Two-electron density-matrix bounds for SiS⁻, (11e, 8o)

The bond length is set to 2.04 Å. H is the Coulomb Hamiltonian of 11 electrons in the 8 natural orbitals of a ²B₂ CASSCF/cc-pVDZ solution, with 10 inner orbitals (6 a₁, 2 b₁, 2 b₂) kept full. This finite model is defined by its integrals in double precision, and its lower bounds say nothing about the continuum.

Orbitals (C2v labels; main atomic weights):
1 (a₁): mainly s (σ); S 3s 86%, Si 3s 9%
2 (a₁): σ on Si; Si 3s 79%, Si 3p 12%
3 (b₂): π; S 3p 83%, Si 3p 16%
4 (a₁): σ; S 3p 68%, Si 3p 30%
5 (b₁): π; S 3p 76%, Si 3p 23%
6 (b₂): π*; Si 3p 81%, S 3p 16%
7 (b₁): π*; Si 3p 71%, S 3p 24%
8 (a₁): σ*; Si 3p 46%, S 3p 26%

The determinant Φ with occupations |22222100⟩ and unpaired spins up lies at −686.4681 hartree. E is H's lowest doublet eigenvalue, in millihartree (mEh) from there, and −E will be called the correlation energy. How closely does each positivity condition bound E, and what does it forbid?

Energy bounds are rounded outwards (lower ones down, upper ones up). The gaps and percentages that follow come from the printed numbers, and are rounded down where marked ≥.

⟨H⟩ is linear in the one- and two-electron density matrices (the moments), so its minimum under conditions that every state obeys is a lower bound, here certified in interval arithmetic. The minimizing moments are called the optimum. With annihilators a, occupations n = a†a and their total N, ⟨B†B⟩ ≥ 0 for any linear combination B of monomials aa (D), a†a† (Q) or a†a (G). For aaa (T1) or a†aa (T2), the three-electron terms cancel in ⟨B†B + BB†⟩ ≥ 0. With S_z = S = 1/2, the sum rules are ⟨X(N↑ − 6)⟩ = ⟨X(N↓ − 5)⟩ = ⟨XS₊⟩ = 0 for X = 1 or a†a. They fix 15 ↑↑, 30 ↑↓ and 10 ↓↓ electron pairs, and 1, 6 and 3 hole pairs. The 876 distinct moments fill blocks of these sizes.
operators | A₁ | A₂ | B₁ | B₂
D, Q, ΔS_z = 0 | 24 | 8 | 16 | 16
D, Q, ΔS_z = ±1 | 8 | 4 | 8 | 8
G, ΔS_z = 0 | 48 | 16 | 32 | 32
G, ΔS_z = ±1 | 24 | 8 | 16 | 16
T1, ΔS_z = ±1/2 | 64 | 48 | 56 | 56
T1, ΔS_z = ±3/2 | 12 | 16 | 14 | 14
T2, ΔS_z = ±1/2 | 224 | 144 | 184 | 184
T2, ΔS_z = ±3/2 | 64 | 48 | 56 | 56

H couples Φ by V = 81 mEh to a function with occupations |22220120⟩ that lies Δ = 532 above it, so those two alone reach about Δ/2 − √(V² + Δ²/4) = −12. Full CI (252 ²B₂ functions) gives a state Ψ with the leading weights |22222100⟩ 0.948, |22220120⟩ 0.014, |22211111⟩ 0.011, |22121210⟩ 0.0079, |22202102⟩ 0.0039, |22112201⟩ 0.0038 and occupations 1.998, 1.990, 1.986, 1.975, 1.947, 1.013, 0.062, 0.029. Ψ proves E ≤ −46.9506 and is numerically exact, so a lower bound's gap to that is its own slack. Among cheaper upper bounds, CISD (57 functions) gives −43.7, CISDT (152 functions) gives −45.98 and CISDTQ (234 functions) gives −46.858, with excitations counted by orbital occupations.

In the ladder, Pauli caps each spin orbital at one electron. An eigenvalue is the least value of a condition's mean square over B with coefficients of norm 1, and the last column has those below −10⁻⁵ of the next two conditions, at each optimum.
conditions | E ≥ | gap | gap over −E | seconds | eigenvalues
D | −7124 | 7077.0494 | 15073% | 0.3 | Q −4.3, G −24
D+Pauli | −4577 | 4530.0494 | 9649% | 0.3 | Q −1.0, G −7.3
DQ | −206.5 | 159.5494 | 340% | 0.4 | G −0.76, T1 −0.23
DG | −70.5 | 23.5494 | 50% | 0.5 | Q −0.076, T1 −0.057
DQG | −51.02 | 4.0694 | 8.7% | 0.6 | T1 −0.0041, T2 −0.0075
DQG+T1 | −49.81 | 2.8594 | 6.1% | 1.1 | T2 −0.0034
DQG+T2 | −47.1341 | 0.1835 | 0.39% | 6.6 | –
DQG+T1+T2 | −47.1341 | 0.1835 | 0.39% | 7.2 | –

D alone lets orbital 1 [mainly s (σ)] hold 5.19 electrons, and Pauli closes 36% of the D gap.

The D+Pauli optimum violates Q, for example on orbitals 2 [σ on Si], 4 [σ] and 5 [π]. Take B₁ = a†₄↑a†₅↑ and B₂ = a†₂↑a†₅↑.
rounded mean of | Ψ | D+Pauli
B₁†B₁ = (1−n₄↑)(1−n₅↑) = 1 − n₄↑ − n₅↑ + n₄↑n₅↑ | 0.003 | −0.101
B₂†B₂ = (1−n₂↑)(1−n₅↑) = 1 − n₂↑ − n₅↑ + n₂↑n₅↑ | 0.000 | −0.245
B₁†B₂ = −(1 − n₅↑)a†₂↑a₄↑ | 0.000 | 0.802
The last column's −0.245 for B₂ is already impossible, and the cross term makes it worse. For B = B₁ − B₂, ⟨B†B⟩ = −0.101 − 0.245 − 2×0.802 = −1.950, against 0.003 in Ψ. In all, Q closes 96% of the D+Pauli gap. Imposing this 2×2 block alone gives E ≥ −4551, or 0.6% of the gain from Q. All of Q on these 3 orbitals gives E ≥ −4385, or 4.4% of that gain.

The DQ optimum violates G, for example on orbitals 4 [σ], 5 [π], 7 [π*] and 8 [σ*]. Take B₁ = a†₇↓a₅↓, B₂ = a†₅↑a₇↑ and B₃ = a†₄↓a₈↓.
rounded mean of | Ψ | DQ
B₁†B₁ = n₅↓(1−n₇↓) = n₅↓ − n₅↓n₇↓ | 0.969 | 0.890
B₂†B₂ = (1−n₅↑)n₇↑ = n₇↑ − n₅↑n₇↑ | 0.027 | 0.105
B₃†B₃ = (1−n₄↓)n₈↓ = n₈↓ − n₄↓n₈↓ | 0.012 | 0.093
B₁†B₂ = a†₅↓a₇↓a†₅↑a₇↑ = a†₅↑a†₅↓a₇↓a₇↑ | −0.117 | −0.301
B₁†B₃ = a†₅↓a₇↓a†₄↓a₈↓ = −a†₄↓a†₅↓a₈↓a₇↓ | 0.047 | 0.294
B₂†B₃ = a†₇↑a₅↑a†₄↓a₈↓ = −a†₄↓a†₇↑a₈↓a₅↑ | −0.012 | 0.000
For B = B₁ + 2B₂ − 2B₃, the last column gives ⟨B†B⟩ = 0.890 + 4×0.105 + 4×0.093 − 4×0.301 − 4×0.294 − 8×0.000 = −0.698, against 0.565 in Ψ. In all, G closes 97% of the DQ gap. Imposing this 3×3 block alone gives E ≥ −200.2, or 4.1% of the gain from G. All of G on these 4 orbitals gives E ≥ −141.1, or 42% of that gain.

The DG optimum violates Q, for example on orbitals 3 [π] and 6 [π*]. Take B₁ = a†₃↑a†₃↓ and B₂ = a†₃↓a†₆↑.
rounded mean of | Ψ | DG
B₁†B₁ = (1−n₃↑)(1−n₃↓) = 1 − n₃↑ − n₃↓ + n₃↑n₃↓ | 0.000 | −0.002
B₂†B₂ = (1−n₃↓)(1−n₆↑) = 1 − n₃↓ − n₆↑ + n₃↓n₆↑ | 0.000 | −0.004
B₁†B₂ = (1 − n₃↓)a†₆↑a₃↑ | 0.000 | −0.018
The last column's −0.004 for B₂ is already impossible, and the cross term makes it worse. For B = B₁ + B₂, ⟨B†B⟩ = −0.002 − 0.004 − 2×0.018 = −0.042, against 0.000 in Ψ. In all, Q closes 83% of the DG gap. Imposing this 2×2 block alone gives E ≥ −69.9, or 3.1% of the gain from Q. All of Q on these 2 orbitals gives E ≥ −69.2, or 6.7% of that gain.

The DQG optimum violates T1, for example on orbitals 2 [σ on Si], 5 [π] and 7 [π*]. Take B₁ = a₅↓a₂↓a₂↑ and B₂ = a₇↓a₇↑a₅↓ (braces are anticommutators).
rounded mean of | Ψ | DQG
{B₁†, B₁} = n₂↑n₂↓n₅↓ + (1−n₂↑)(1−n₂↓)(1−n₅↓) = 1 − n₂↑ − n₂↓ − n₅↓ + n₂↑n₂↓ + n₂↑n₅↓ + n₂↓n₅↓ | 0.9691 | 0.9701
{B₂†, B₂} = n₅↓n₇↑n₇↓ + (1−n₅↓)(1−n₇↑)(1−n₇↓) | 0.0048 | 0.0030
{B₁†, B₂} = [n₅↓ + (1−n₅↓)]a†₂↑a†₂↓a₇↓a₇↑ = a†₂↑a†₂↓a₇↓a₇↑ | −0.0589 | −0.0686
In the last column the cross term's size exceeds the Cauchy–Schwarz limit √(0.9701×0.0030) = 0.0539. For B = B₁ + 11B₂, ⟨B†B + BB†⟩ = 0.9701 + 121×0.0030 − 22×0.0686 = −0.1761, against 0.2541 in Ψ. In all, T1 closes 30% of the DQG gap. Imposing this 2×2 block alone gives E ≥ −50.99, or 2.5% of the gain from T1. All of T1 on these 3 orbitals gives E ≥ −50.98, or 3.3% of that gain.

The DQG optimum violates T2, for example on orbitals 2 [σ on Si], 3, 5 [π] and 6, 7 [π*]. Take B₁ = a†₇↑a₃↓a₂↓, B₂ = a†₂↑a₆↓a₅↓ and B₃ = a†₅↑a₆↓a₂↓, with {B₁†, B₂} = 0.
rounded mean of | Ψ | DQG
{B₁†, B₁} = n₂↓n₃↓(1−n₇↑) + (1−n₂↓)(1−n₃↓)n₇↑ = n₇↑ + n₂↓n₃↓ − n₂↓n₇↑ − n₃↓n₇↑ | 0.9592 | 0.9547
{B₂†, B₂} = (1−n₂↑)n₅↓n₆↓ + n₂↑(1−n₅↓)(1−n₆↓) | 0.0210 | 0.0248
{B₃†, B₃} = n₂↓(1−n₅↑)n₆↓ + (1−n₂↓)n₅↑(1−n₆↓) | 0.0104 | 0.0068
{B₁†, B₃} = −[n₂↓ + (1−n₂↓)]a†₃↓a†₅↑a₇↑a₆↓ = −a†₃↓a†₅↑a₇↑a₆↓ | −0.0701 | −0.0758
{B₂†, B₃} = −[n₆↓ + (1−n₆↓)]a†₅↑a†₅↓a₂↓a₂↑ = −a†₅↑a†₅↓a₂↓a₂↑ | −0.0073 | −0.0092
For B = B₁ + 3B₂ + 9B₃, the last column gives ⟨B†B + BB†⟩ = 0.9547 + 9×0.0248 + 81×0.0068 − 18×0.0758 − 54×0.0092 = −0.1325, against 0.3346 in Ψ. In all, T2 closes 95% of the DQG gap. Imposing this 3×3 block alone gives E ≥ −50.96, or 1.5% of the gain from T2. All of T2 on these 5 orbitals gives E ≥ −50.58, or 11% of that gain.

The DQG+T1 optimum violates T2, for example on orbitals 2 [σ on Si], 3 [π], 4 [σ], 6 [π*] and 8 [σ*]. Take B₁ = a†₂↑a₆↓a₄↓, B₂ = a†₂↑a₈↓a₃↓ and B₃ = a†₂↑a₃↓a₂↓.
rounded mean of | Ψ | DQG+T1
{B₁†, B₁} = (1−n₂↑)n₄↓n₆↓ + n₂↑(1−n₄↓)(1−n₆↓) = n₂↑ − n₂↑n₄↓ − n₂↑n₆↓ + n₄↓n₆↓ | 0.0103 | 0.0135
{B₂†, B₂} = (1−n₂↑)n₃↓n₈↓ + n₂↑(1−n₃↓)(1−n₈↓) | 0.0116 | 0.0128
{B₃†, B₃} = (1−n₂↑)n₂↓n₃↓ + n₂↑(1−n₂↓)(1−n₃↓) | 0.0003 | −0.0002
{B₁†, B₂} = [(1−n₂↑) + n₂↑]a†₄↓a†₆↓a₈↓a₃↓ = a†₄↓a†₆↓a₈↓a₃↓ | −0.0099 | −0.0112
{B₁†, B₃} = [(1−n₂↑) + n₂↑]a†₄↓a†₆↓a₃↓a₂↓ = a†₄↓a†₆↓a₃↓a₂↓ | −0.0001 | −0.0009
{B₂†, B₃} = −[(1−n₂↑)n₃↓ − n₂↑(1−n₃↓)]a†₈↓a₂↓ = (n₂↑ − n₃↓)a†₈↓a₂↓ | −0.0003 | −0.0013
The last column's −0.0002 for B₃ is already impossible, and the cross terms make it worse. For B = B₁ + B₂ + 2B₃, ⟨B†B + BB†⟩ = 0.0135 + 0.0128 − 4×0.0002 − 2×0.0112 − 4×0.0009 − 4×0.0013 = −0.0057, against 0.0017 in Ψ. In all, T2 closes 94% of the DQG+T1 gap. Imposing this 3×3 block alone gives E ≥ −49.79, or 0.7% of the gain from T2. All of T2 on these 5 orbitals gives E ≥ −49.47, or 13% of that gain.

The optima's moments, here and above, are uncertified. In this selection, n with no arrow counts both spins, and S is an orbital's spin.
rounded mean of | Ψ | DQG+T1+T2 | DQG+T1 | DQG | DQ
n₁ | 1.998 | 1.998 | 1.997 | 1.997 | 1.997
n₂ | 1.990 | 1.990 | 1.988 | 1.986 | 1.956
n₃ | 1.986 | 1.986 | 1.983 | 1.982 | 1.855
n₄ | 1.975 | 1.974 | 1.971 | 1.971 | 1.808
n₅ | 1.947 | 1.947 | 1.942 | 1.941 | 1.788
n₆ | 1.013 | 1.014 | 1.015 | 1.017 | 1.141
n₇ | 0.062 | 0.062 | 0.072 | 0.073 | 0.241
n₈ | 0.029 | 0.030 | 0.032 | 0.033 | 0.214
a†₇↑a†₇↓a₅↓a₅↑ | −0.117 | −0.118 | −0.124 | −0.124 | −0.301
a†₈↑a†₈↓a₄↓a₄↑ | −0.064 | −0.065 | −0.071 | −0.073 | −0.291
a†₇↑a†₇↓a₂↓a₂↑ | −0.059 | −0.059 | −0.064 | −0.069 | −0.094
S₅·S₇ | −0.013 | −0.013 | −0.013 | −0.012 | −0.014
S₄·S₈ | −0.011 | −0.011 | −0.011 | −0.011 | −0.001

So −47.1341 ≤ E ≤ −46.9506. CISD provably holds at least 43.7/51.02 ≥ 85.6% of the correlation energy by DQG, and 43.7/47.1341 ≥ 92.7% by DQG+T1+T2.